Proving which isomer is lower: the anion C₂NO⁻ (SMILES [C-]#CN=O) or the anion C₂NO⁻ (SMILES [N-]=C=C=O), in 6-31G

A. The anion C₂NO⁻ (SMILES [C-]#CN=O, with its heavy atoms numbered from the left). Its nuclei are fixed at these points, in Å:
C1 −0.168 −1.959 0
C2 0.013 −0.708 0
N 0.458 0.508 0
O −0.285 1.556 0
We keep 20 electrons in 32 localized RHF/6-31G orbitals, and freeze 8 core electrons. They are 10 filled, 6 empty valence and 16 outer. Its Hartree–Fock energy is −204.75396 hartree.

B. The anion C₂NO⁻ (SMILES [N-]=C=C=O, with its heavy atoms numbered from the left). Its nuclei are fixed at these points, in Å:
N 0 0 1.931
C2 0 0 0.713
C3 0 0 −0.563
O 0 0 −1.802
We keep 20 electrons in 32 localized RHF/6-31G orbitals, and freeze 8 core electrons. They are 10 filled, 6 empty valence and 16 outer. Its Hartree–Fock energy is −204.83285 hartree.

Each has a Hamiltonian H in its orbitals, defined by its integrals rounded to doubles. Let E(A) and E(B) be their lowest singlet energies, in this finite basis and not the continuum. They are in millihartree, each measured from its own Hartree–Fock energy as rounded above. Hartree–Fock means the solution that our iterations reach, which need not be the lowest. Bounds are proved, rounding errors included, and other numbers are only computed. The bounds on each energy are rounded outwards, and their sums and differences come from the printed numbers. A solve can stop short of its optimum, usually by under 0.1 millihartree, so two solves of the same program can differ slightly. We want the change in total energy from A to B, with the nuclei fixed. Hartree–Fock puts it at −78.89, so it is D = −78.89 + E(B) − E(A).

To gauge the correlation, we look at some of the strongest pair excitations, which move both electrons of a filled orbital i to an empty one a. Each couples to Hartree–Fock by K = (ia|ia) and lies Δ above it, so mixing in that one alone changes the energy by Δ/2 − √(Δ²/4 + K²).
A. Pair excitations: π(C1–C2) → π*(C1–C2) has K = 136 and Δ = 786, which give −22.9; σ(N–O) → σ*(N–O) has K = 207 and Δ = 2376, which give −17.9.
B. Pair excitations: πy(N–C2) → πy*(N–C2) has K = 138 and Δ = 882, which give −21.1; πy(C3–O) → πy*(C3–O) has K = 130 and Δ = 1066, which give −15.6.

A lower bound L comes from a semidefinite program that writes H − L as a sum of squares, plus terms that vanish at this electron number and spin. The P, Q and G conditions supply the squares O†O in which O is a sum of terms a_p a_q (P), of terms a†_p a†_q (Q), or of terms a†_p a_q and a constant (G). The T2′ condition supplies (C + u)†(C + u) + (C + v)(C + v)†, whose three-body parts cancel. Here C is a sum of cubic terms a†_p a_q a_r, and u and v are sums of single annihilators. We use the doublet part of T2′, in which C has spin ½ and is a sum of terms E_pq a_r, where E_pq = a†_p↑ a_q↑ + a†_p↓ a_q↓. The dual program minimizes the energy over one- and two-electron density matrices that give the vanishing terms a zero mean and no allowed square a negative one. No real state need have these relaxed density matrices. A square's mean is a quadratic form in its coefficients, so each condition says that this form's matrix has no negative eigenvalue. To write it, we normal-order the terms with respect to Hartree–Fock, and count distinct products of spin-orbital operators as orthonormal.

Upper bounds come from selected-CI trial states. For each energy we try two or more choices of orbitals and starting point, suggested by a rough solve with T2′ in full, and keep the most promising.

Errors don't cancel when we bound each energy separately: a lower bound on D needs lower bounds on the energies that it adds and upper bounds on those that it subtracts. We first compute a series of bounds on each energy, from cheap to costly. To see which of them matter for D, we then start from the cheapest and bring in the others one at a time. Each step goes where the slack is, as judged from the bounds already in use. We estimate each energy as its trial state's plus the second-order perturbation correction, and a bound's slack as its distance from that estimate. If a lower bound passes the estimate, we measure the slack from that bound instead. Where a second-order correction has too many terms to sum, we estimate it from a random sample of them. Until the sign of D is proved, we aim to prove the sign of its present estimate. A lower bound is raised by allowing T2′ on more index triples pqr, with any u and v. Occupied means filled in Hartree–Fock, and outer orbitals are the empty ones beyond the valence shells. We give the lowest eigenvalue of that T2′ matrix at the previous lower bound's relaxed density matrices, in thousandths. A negative eigenvalue is a violation, and any above −0.05 is shown as 0.

We start with the smallest trial states, and the lower bounds from P, Q and G alone:
energy | determinants | in | upper bound | correction | estimate | lower bound
E(A) | 997 | localized orbitals | −308.73 | −123.59 | −432.32 | −595.94
E(B) | 2,000 | natural orbitals | −263.26 | −171.70 | −434.96 | −600.31
So D ≥ −78.89 − 600.31 + 308.73 = −370.47 and D ≤ −78.89 − 263.26 + 595.94 = 253.79, and we estimate D ≈ −81.53.

Step 1, aiming to prove D < 0. The slack that we can reduce is 163.62 below E(A) and 171.70 above E(B).
We take the next trial state for E(B), of about 10,000 determinants. Then E(B) ≤ −340.94, which gains 77.68, and the correction of −89.28 makes the estimate −430.22.
So D ≤ −78.89 − 340.94 + 595.94 = 176.11.

Step 2, aiming to prove D < 0. The slack that we can reduce is 163.62 below E(A) and 89.28 above E(B).
We take the next lower bound on E(A), which allows T2′ on the 3200 triples with q and r occupied, where the lowest eigenvalue is −37.0. Then E(A) ≥ −559.34, which gains 36.60.
So D ≤ −78.89 − 340.94 + 559.34 = 139.51.

Step 3, aiming to prove D < 0. The slack that we can reduce is 127.02 below E(A) and 89.28 above E(B).
We take the next lower bound on E(A), which allows T2′ on the 16384 triples with at most one outer index, where the lowest eigenvalue is −57.2. Then E(A) ≥ −472.73, which gains 86.61.
So D ≤ −78.89 − 340.94 + 472.73 = 52.90.

Step 4, aiming to prove D < 0. The slack that we can reduce is 40.41 below E(A) and 89.28 above E(B).
We take the next trial state for E(B), of about 50,000 determinants. Then E(B) ≤ −378.47, which gains 37.53, and the correction of −51.70 makes the estimate −430.17.
So D ≤ −78.89 − 378.47 + 472.73 = 15.37.

Step 5, aiming to prove D < 0. The slack that we can reduce is 40.41 below E(A) and 51.70 above E(B).
We take the next trial state for E(B), of about 250,000 determinants. Then E(B) ≤ −397.51, which gains 19.04, and the correction of −34.64 makes the estimate −432.15.
So D ≤ −78.89 − 397.51 + 472.73 = −3.67.

That proves that B lies below A. We go on to narrow the interval.

Step 6. The slack that we can reduce is 40.41 below E(A), 123.59 above E(A), 168.16 below E(B) and 34.64 above E(B).
We take the next lower bound on E(B), which allows T2′ on the 3200 triples with q and r occupied, where the lowest eigenvalue is −42.6. Then E(B) ≥ −578.10, which gains 22.21.
So D ≥ −78.89 − 578.10 + 308.73 = −348.26.

Step 7. The slack that we can reduce is 40.41 below E(A), 123.59 above E(A), 145.95 below E(B) and 34.64 above E(B).
We take the next lower bound on E(B), which allows T2′ on the 16384 triples with at most one outer index, where the lowest eigenvalue is −76.1. Then E(B) ≥ −470.58, which gains 107.52.
So D ≥ −78.89 − 470.58 + 308.73 = −240.74.

Step 8. The slack that we can reduce is 40.41 below E(A), 123.59 above E(A), 38.43 below E(B) and 34.64 above E(B).
We take the next trial state for E(A), of about 4,900 determinants. Then E(A) ≤ −366.47, which gains 57.74, and the correction of −61.53 makes the estimate −428.00.
So D ≥ −78.89 − 470.58 + 366.47 = −183.00.

Step 9. The slack that we can reduce is 44.73 below E(A), 61.53 above E(A), 38.43 below E(B) and 34.64 above E(B).
We take the next trial state for E(A), of about 99,000 determinants. Then E(A) ≤ −410.86, which gains 44.39, and the correction of −26.49 makes the estimate −437.35.
So D ≥ −78.89 − 470.58 + 410.86 = −138.61.

Step 10. The slack that we can reduce is 35.38 below E(A), 26.49 above E(A), 38.43 below E(B) and 34.64 above E(B).
We take the next lower bound on E(B), which allows T2′ on all 32768 triples, where the lowest eigenvalue is −6.4. Then E(B) ≥ −442.39, which gains 28.19.
So D ≥ −78.89 − 442.39 + 410.86 = −110.42.

Step 11. The slack that we can reduce is 35.38 below E(A), 26.49 above E(A) and 34.64 above E(B).
We take the next lower bound on E(A), which allows T2′ on all 32768 triples, where the lowest eigenvalue is −5.6. Then E(A) ≥ −449.18, which gains 23.55.
So D ≤ −78.89 − 397.51 + 449.18 = −27.22.

Step 12. The slack that we can reduce is 26.49 above E(A) and 34.64 above E(B).
We take the next trial state for E(B), of about 2.8 million determinants. Then E(B) ≤ −417.22, which gains 19.71, and the correction of −14.18 makes the estimate −431.40.
So D ≤ −78.89 − 417.22 + 449.18 = −46.93.

Step 13. The slack that we can reduce is 26.49 above E(A).
We take the next trial state for E(A), of about 2 million determinants. Then E(A) ≤ −431.24, which gains 20.38, and the correction of −9.45 makes the estimate −440.69.
So D ≥ −78.89 − 442.39 + 431.24 = −90.04.

In the end −90.04 ≤ D ≤ −46.93, which is about −56.5 to −29.4 kcal/mol. The estimated slack that remains is 19.48 in the lower bounds and 23.63 in the upper bounds.